The second electron miniband of a CdTe/CdMgTe superlattice with three layers in 7.5 nm

At zero in-plane momentum, an electron's envelope u(z) has H = −(d/dz) p (d/dz) + V, with p = (38.1/m) meV nm² for a relative mass m. These model layers repeat without end:

layer | material | d (nm) | V (meV) | m
1 | Cd0.7Mg0.3Te | 2 | 360 | 0.12
2 | CdTe | 4 | 0 | 0.1
3 | Cd0.9Mg0.1Te | 1.5 | 120 | 0.11

Enclose miniband 2 for all Bloch vectors, in meV.

All bounds are rounded outwards (lower ones down, upper ones up). Widths, gaps and percentages come from the printed bounds.

A free (Neumann) cut lets u jump, so it can only lower the levels. A hard (Dirichlet) one forces u = 0, and can only raise them. Neither leaves any dependence on the Bloch vector. Cutting all three interfaces leaves boxes with levels V + p(jπ/d)², from j = 0 if free and j = 1 if hard. Here p ≈ 317.50, 381.00, 346.36 and pπ²/d² ≈ 783.40, 235.02, 1519.3. Rounded outwards, the free levels start 0, 120, 235 and the hard ones 236, 941, 1144.

Each level is certified by a count. A layer's solution with end values u and w gives ⟨H − E⟩ = a(u² + w²) − 2buw, where q = √(|E − V|/p), a = pq cot qd and b = pq/sin qd (hyperbolic if E < V). Adding these forms gives an exact Schur complement, a cyclic matrix in which neighbouring interfaces couple by −b (the last by +b if u is antiperiodic). So the levels below E number Σ ⌊qd/π⌋, over layers with E > V, plus that matrix's negative pivots (Wittrick–Williams).

By Floquet theory the bottom of miniband 2 is the second antiperiodic level. At E = 241.7, with p and q unrounded in the later columns:

layer | E − V | q | qd | a | b
1 | −118.3 | 0.6104 | 1.221 | 230.75 | 125.24
2 | 241.7 | 0.7965 | 3.186 | 6840.30 | −6847.03
3 | 121.7 | 0.5928 | 0.889 | 166.59 | 264.39

From the interface before layer 1, the diagonal is 397.34, 7071.05, 7006.89 and the corner entry 264.39. These rounded entries have pivots 397, 7032, 0.35, of the same signs as the exact ones, so the count is 1 + 0 = 1 and the bottom is above 241.7.

The top of miniband 2 is the second periodic level. At E = 324.1:

layer | E − V | q | qd | a | b
1 | −35.9 | 0.3363 | 0.673 | 181.99 | 147.39
2 | 324.1 | 0.9223 | 3.689 | 576.18 | −674.89
3 | 204.1 | 0.7676 | 1.151 | 118.53 | 291.10

From the interface before layer 1, the diagonal is 300.52, 758.17, 694.71 and the corner entry −291.10. These rounded entries have pivots 301, 686, −0.094, of the same signs as the exact ones, so the count is 1 + 1 = 2 and the top is below 324.1.

Bisecting on the same count gives the levels for each choice of cut:

cut at | bottom ≥ | top ≤ | excess over the last row's width | time
every interface | 120 | 941 | 897% | –
middle of layer 1 only | 241.76 | 324.76 | 0.83% | 36 ms on average
middle of layer 2 only | 95 | 361 | 223% | –
middle of layer 3 only | 241 | 402 | 96% | –
no cut | 241.76 | 324.08 | – | 15 ms

With no cut, the bottom is also at most 241.77 and the top at least 324.07, so the width lies in [82.30, 82.32]. Miniband 1 ends in [85.27, 85.28], so the gap below lies in [156.48, 156.50]. Miniband 3 starts in [445.25, 445.26], so the gap above lies in [121.17, 121.19].